Rydberg blockade on a king's graph with vacancies (15 atoms), at detuning Δ = 0

15 atoms sit on a square grid of spacing 1 (dots are empty):
  1  .  2  3  4
  .  5  6  .  7
  .  8  9 10 11
 12 13 14  . 15
A radius of 1.6 blockades 29 pairs. No such pair may be doubly excited. In units of half the Rabi frequency, H = −Σ σˣᵢ − Δk on the allowed configurations, where k counts excited atoms and Δ = 0. Bound the lowest energy E₀.

Bounds, including those on Hψ/ψ, ⟨k⟩ and the cliques' levels, are rounded outwards (lower ones down, upper ones up). Widths come from the printed bounds.

Keeping the blockade only inside the cliques {1}, {2,5,6}, {3,4,7}, {8,9,13,14}, {10,11,15}, {12} enlarges the space, which can only lower the energy. Each clique is then a superatom whose drive grows as √size, with lowest level −√4 = −2, −√3 > −1.733 and −√1 = −1, so E₀ ≥ −2 − 3×1.733 − 2×1 = −9.199.

Off-diagonal elements are ≤ 0, so E₀ ≥ min Hψ/ψ for any ψ > 0 (Barta). The N(k) configurations with k excitations leave at most F(k) atoms free to be excited. Take ψ = 0.62ᵏ. Then Hψ/ψ (last column) is lowest for an excited set that leaves the most free:
k | N | such a set | its free atoms | F | −k/0.62 − 0.62F ≥
0 | 1 | {} | {1…15} | 15 | −9.3
1 | 15 | {1} | {2,3,4,6…15} | 13 | −9.68
2 | 76 | {1,2} | {4,7…15} | 10 | −9.43
3 | 165 | {1,2,4} | {8…15} | 8 | −9.8
4 | 159 | {1,2,4,11} | {8,9,12,13,14} | 5 | −9.56
5 | 63 | {1,2,4,9,12} | {11,15} | 2 | −9.31
6 | 9 | {1,2,4,9,11,12} | {} | 0 | −9.68
So this ψ gives E₀ ≥ −9.80. From above, ψ = 0.6ᵏ weights the rows by N×0.36ᵏ ≈ 1, 5.40, 9.85, 7.70, 2.67, 0.381, 0.0196. The unrounded weights give ⟨k⟩ ≥ 2.253, so E₀ ≤ −(2/0.6)⟨k⟩ ≤ −7.51.

Now let ψ be any function of k. Barta gives E₀ ≥ −9.59 if every ratio r(k) = ψ(k+1)/ψ(k) has F(k)r(k) ≤ 9.59 − k/r(k−1). Rounding each down:
  r(0) = 9.59/15 → 0.639
  r(1) = (9.59 − 1/0.639)/13 → 0.617
  r(2) = (9.59 − 2/0.617)/10 → 0.634
  r(3) = (9.59 − 3/0.634)/8 → 0.607
  r(4) = (9.59 − 4/0.607)/5 → 0.6
  r(5) = (9.59 − 5/0.6)/2 → 0.628
and finally 9.59 − 6/0.628 ≈ 0.036 ≥ 0. This is a tridiagonal eigenproblem with squared off-diagonals (k+1)F(k) = 15, 26, 30, 32, 25, 12. Rayleigh's upper bound replaces F(k) by its mean (k+1)N(k+1)/N(k), giving 15, 2²×76/15 ≈ 20.3, 3²×165/76 ≈ 19.5, 4²×159/165 ≈ 15.4, 5²×63/159 ≈ 9.91, 6²×9/63 ≈ 5.14.

Or each excited atom brings its own factor:
atoms | neighbours | factor | true occupation ≈
1 | 1: {5} | 0.89 | 0.43
4 | 4: {3,7} | 0.64 | 0.28
12 | 12: {8,13} | 0.85 | 0.35
15 | 15: {10,11} | 0.61 | 0.28
2 | 2: {3,5,6} | 0.67 | 0.26
11 | 11: {7,10,15} | 0.59 | 0.15
3 | 3: {2,4,6,7} | 0.46 | 0.06
7 | 7: {3,4,10,11} | 0.61 | 0.12
13 | 13: {8,9,12,14} | 0.39 | 0.06
14 | 14: {8,9,10,13} | 0.64 | 0.22
5 | 5: {1,2,6,8,9} | 0.46 | 0.04
6 | 6: {2,3,5,8,9,10} | 0.59 | 0.10
8 | 8: {5,6,9,12,13,14} | 0.36 | 0.04
9 | 9: {5,6,8,10,13,14} | 0.56 | 0.10
10 | 10: {6,7,9,11,14,15} | 0.53 | 0.03
Of the 488 configurations, none is worse than the first of these three:
  {1,2,7,9,12,15} excited, none free: −1/0.89 − 1/0.67 − 2/0.61 − 1/0.56 − 1/0.85 ≥ −8.858
  none excited, all free: −0.89 − 0.67 − 2×0.46 − 2×0.64 − 2×0.59 − 2×0.61 − 0.36 − 0.56 − 0.53 − 0.85 − 0.39 ≥ −8.850
  {1,2,4,8,10} excited, none free: −1/0.89 − 1/0.67 − 1/0.64 − 1/0.36 − 1/0.53 ≥ −8.844
So E₀ ≥ −8.858, against −9.80 with one factor.

Barta's and Rayleigh's bounds, each optimized separately, with parameters counted after symmetry and widths relative to the 7.876 that driving provably gains:
  ψ(k), from the two tridiagonal eigenvalues (6 parameters): [−9.5864, −7.5436], 26%
  a factor per excited atom (15 parameters): [−8.8393, −7.8528], 13%
  × a function of k (20 parameters, 0.1 s): [−8.4825, −7.8576], 7.9%
  × a factor per free atom (31 parameters, 0.2 s): [−7.9885, −7.8749], 1.4%
  × pair factors at distance 2 in the blockade graph (63 parameters, 1 s): [−7.9409, −7.8753], 0.83%
  eigenvector (all 488 configurations): [−7.8761, −7.8760]

Eigenvectors also give E₀ ≥ −7.279 at Δ = −0.25 and −8.5487 at 0.25. By concavity in Δ, the ground state's ⟨k⟩ lies between 4(7.876 − 7.279) = 2.388 and 4(8.5487 − 7.876) = 2.6908.